Ground-state phase diagram of the Ising model on the Shastry–Sutherland lattice

The infinite Shastry–Sutherland lattice has sites (1,−2), (−2,−1), (2,1), (−1,2), repeated with periods (6,0) and (0,6), with metric R² = x² + y². Each site has a spin σ = ±1, and H = Σ J σᵢσⱼ + Σ Y σᵢσⱼσₖσₗ, counting each pair once, with couplings labelled by symmetry class. Y acts on every image of the square (1,−2), (−2,−1), (2,1), (−1,2) (1/2 per site).

class | R² | example | pairs per site
1 | 8 | (4,−1) to (2,1) | 1/2
2 | 10 | (2,1) to (−1,2) | 2
5 | 34 | (1,−2) to (−4,1) | 2

Bound the ground-state energy per site, E₀, for all real J₁, J₂, J₅ and Y.

With spatial averages C = ⟨σᵢσⱼ⟩ and U = ⟨σᵢσⱼσₖσₗ⟩, the energy per site is E = (1/2)J₁C₁ + 2J₂C₂ + 2J₅C₅ + (1/2)YU. An inequality that holds in every state of a small cluster can be averaged over all the cluster's symmetry images. That makes it a linear constraint on these moments in any configuration, periodic or not. Below, a, b, c, … are the values on a cluster's sites, in order, and brackets give the classes of their pairs.

On the triangle a (4,−1), b (2,1), c (−1,2) [ab in class 1; bc in 2; ac in 5], ⟨(a−b+c)²⟩ = 3 − 2C₁ − 2C₂ + 2C₅ ≥ 1, as the sum is odd, so L₁ = 1 − C₁ − C₂ + C₅ ≥ 0.
On the sites of L₁, (b+c−a)² ≥ 1 gives L₂ = 1 − C₁ + C₂ − C₅ ≥ 0.
On the triangle a (2,1), b (−1,2), c (1,4) [bc in 1; ab, ac in 2], (b+c−a)² ≥ 1 gives L₃ = 1 + C₁ − 2C₂ ≥ 0.
On (4,−1), (−1,2), (1,4) [bc in 1; ab, ac in 5], (b+c−a)² ≥ 1 gives L₄ = 1 + C₁ − 2C₅ ≥ 0.
On the sites of L₄, (a+b+c)² ≥ 1 gives L₅ = 1 + C₁ + 2C₅ ≥ 0.
On the sites of L₃, (a+b+c)² ≥ 1 gives L₆ = 1 + C₁ + 2C₂ ≥ 0.
On the square a (1,−2), b (−2,−1), c (2,1), d (−1,2), add these lines, whose means follow the arrows:
  −(ab + ac + bd + cd) → −4C₂
  2abcd → 2U
Over 2⁴ states the least sum is −2, so L₇ = 1 − 2C₂ + U ≥ 0.
On the sites of L₇, add:
  ab + ac + bd + cd → 4C₂
  2abcd → 2U
Over 2⁴ states the least sum is −2, so L₈ = 1 + 2C₂ + U ≥ 0.
On a (1,−2), b (−2,−1), c (2,1), d (−1,2), e (1,4), add:
  −(ab + ac + bd + cd) − 2ce → −6C₂
  2be → 2C₅
  ad − bc → 0, in a further class 3, with R² = 20
  abcd → U
Over 2⁵ states the least sum is −3, so L₉ = 3 − 6C₂ + 2C₅ + U ≥ 0.
On the sites of L₉, add:
  2ce + ab + ac + bd + cd → 6C₂
  −2be → −2C₅
  ad − bc → 0, in class 3
  abcd → U
Over 2⁵ states the least sum is −3, so L₁₀ = 3 + 6C₂ − 2C₅ + U ≥ 0.
On a (1,−2), b (−2,−1), c (−4,1), d (2,1), e (−1,2), f (1,4), add:
  bc − ef → 0, in class 1
  ce + df − (ab + de) → 0, in class 2
  −(ac + bf) − 2cf → −4C₅
  af − cd → 0, in a further class 6, with R² = 36
  abde → U
Over 2⁶ states the least sum is −3, so L₁₁ = 3 − 4C₅ + U ≥ 0.
On the sites of L₁₁, add:
  bc − ef → 0, in class 1
  ab + de − (ce + df) → 0, in class 2
  2cf + ac + bf → 4C₅
  af − cd → 0, in class 6
  abde → U
Over 2⁶ states the least sum is −3, so L₁₂ = 3 + 4C₅ + U ≥ 0.
On the sites of L₁₁, add:
  bc − ef → 0, in class 1
  −(ad + be + ce + df) → −4C₂
  2cf + ac + bf → 4C₅
  af − cd → 0, in class 6
  abde → U
Over 2⁶ states the least sum is −3, so L₁₃ = 3 − 4C₂ + 4C₅ + U ≥ 0.
On the sites of L₁₁, add:
  bc − ef → 0, in class 1
  ad + be + ce + df → 4C₂
  −(ac + bf) − 2cf → −4C₅
  af − cd → 0, in class 6
  abde → U
Over 2⁶ states the least sum is −3, so L₁₄ = 3 + 4C₂ − 4C₅ + U ≥ 0.

These, with the obvious 1 − U ≥ 0, enclose a polytope with 17 vertices. As E is linear, its least value at a vertex bounds E₀ from below.

vertex | k with Lₖ = 0 | C₁ | C₂ | C₅ | U | E
I | 1, 2, 3, 4, 7, 9, 11 | 1 | 1 | 1 | 1 | (J₁ + 4J₂ + 4J₅ + Y)/2
II | 1, 2, 5, 6, 8, 10, 12 | 1 | −1 | −1 | 1 | (J₁ − 4J₂ − 4J₅ + Y)/2
III | 3, 4, 5, 6 | −1 | 0 | 0 | 1 | (Y − J₁)/2
IV | 1, 2, 7, 8 | 1 | 0 | 0 | −1 | (J₁ − Y)/2
V | 1, 3, 5, 9, 13 | 0 | 1/2 | −1/2 | 1 | (2J₂ − 2J₅ + Y)/2
VI | 4, 7, 8, 11, 14 | 0 | 0 | 1/2 | −1 | (2J₅ − Y)/2
VII | 5, 7, 8, 12, 13 | 0 | 0 | −1/2 | −1 | (−2J₅ − Y)/2
VIII | 2, 4, 6, 10, 14 | 0 | −1/2 | 1/2 | 1 | (2J₅ + Y − 2J₂)/2
IX | 3, 4, 5, 6, 7, 8 | −1 | 0 | 0 | −1 | (−J₁ − Y)/2
X | 1, 7, 9, 13 | 1/3 | 1/3 | −1/3 | −1/3 | (J₁ + 4J₂ − 4J₅ − Y)/6
XI | 2, 4, 11, 14 | 1/3 | 0 | 2/3 | −1/3 | (J₁ + 8J₅ − Y)/6
XII | 1, 5, 12, 13 | 1/3 | 0 | −2/3 | −1/3 | (J₁ − 8J₅ − Y)/6
XIII | 2, 8, 10, 14 | 1/3 | −1/3 | 1/3 | −1/3 | (J₁ − 4J₂ + 4J₅ − Y)/6
XIV | 3, 5, 7, 9, 13 | −1/3 | 1/3 | −1/3 | −1/3 | (4J₂ − J₁ − 4J₅ − Y)/6
XV | 4, 6, 8, 10, 14 | −1/3 | −1/3 | 1/3 | −1/3 | (4J₅ − J₁ − 4J₂ − Y)/6
XVI | 2, 7, 8, 11, 14 | 1/2 | 0 | 1/2 | −1 | (J₁ + 4J₅ − 2Y)/4
XVII | 1, 7, 8, 12, 13 | 1/2 | 0 | −1/2 | −1 | (J₁ − 4J₅ − 2Y)/4

Periodic structures realize these:
I: σ = +1 everywhere.
II: σ = −1 only where x ≡ 1 mod 2 (4-site cell).
III: σ = −1 only where y ≡ 1 mod 3 (4-site cell).
IV: σ = −1 only where x + y ≡ 1, 5 mod 12 (8-site cell).
V: σ = −1 only where y ≡ 1, 2, 10, 11 mod 12 (8-site cell).
VI: σ = +1 only where y ≡ 4, 11 mod 12 (8-site cell).
VII: σ = −1 only where y ≡ 1, 4, 5, 7 mod 12 (8-site cell).
VIII: σ = −1 only where y ≡ 1, 5, 8, 10 mod 12 (8-site cell).
IX: σ = −1 only at (1,−2), (−4,1), (2,1), (−1,2), with periods (6,6), (6,−6) (8-site cell).
X: σ = −1 only where x − y ≡ 0, 2, 4, 6 mod 9 (12-site cell).
XI: σ = −1 only where y ≡ 1, 2, 4, 7, 14, 17 mod 18 (12-site cell).
XII: σ = −1 only where y ≡ 1, 2, 8 mod 9 (12-site cell).
XIII: σ = +1 only where x − y ≡ 0, 1, 8 mod 9 (12-site cell).
XIV: σ = −1 only where y ≡ 1, 2, 4, 5, 8, 16 mod 18 (12-site cell).
XV: σ = −1 only where y ≡ 1, 5 mod 9 (12-site cell).
XVI: σ = +1 only at (−1,−4), (4,−1), (2,1), (7,4), with periods (12,0), (0,12) (16-site cell).
XVII: σ = −1 only at (1,−2), (−2,−1), (4,−1), (−4,1), (2,1), (5,2), (4,5), (2,7), with periods (12,0), (0,12) (16-site cell).

As all 17 are realized, the bound is always exact. A realized vertex is a ground state wherever no adjacent vertex (in brackets) is lower, for example:
XV: J₁ + Y ≥ 2J₂ + 4J₅ (II), J₁ + 4J₂ + 2J₅ ≥ 2Y (VI), J₁ + 2J₅ + 4Y ≥ 2J₂ (VIII), 2J₂ ≥ J₁ + 2J₅ + Y (IX), J₁ ≥ 0 (XIII).
XVI: J₁ + 8J₂ + 4J₅ + 4Y ≥ 0 (I), J₁ ≥ 4J₅ (IV), J₁ ≤ 0 (VI), 4J₅ + 4Y ≥ J₁ (XI), 4Y ≥ J₁ + 8J₂ + 4J₅ (XIII).
XVII: J₁ + 4Y ≥ 8J₂ + 4J₅ (II), J₁ + 4J₅ ≥ 0 (IV), J₁ ≤ 0 (VII), 8J₂ + 4J₅ + 4Y ≥ J₁ (X), 4Y ≥ J₁ + 4J₅ (XII).

The last table starts from the box in which each moment has its own range, and admits the Lₖ by cluster size. It counts the region's vertices and those that a structure realizes. The searches whose results were kept took 0.5 s.

inequalities | vertices | realized | relative volume
none | 16 | 2 | 8.64
up to 3 sites | 10 | 6 | 1.44
up to 4 sites | 11 | 7 | 1.02
up to 5 sites | 13 | 9 | 1.01
up to 6 sites | 17 | 17 | 1.00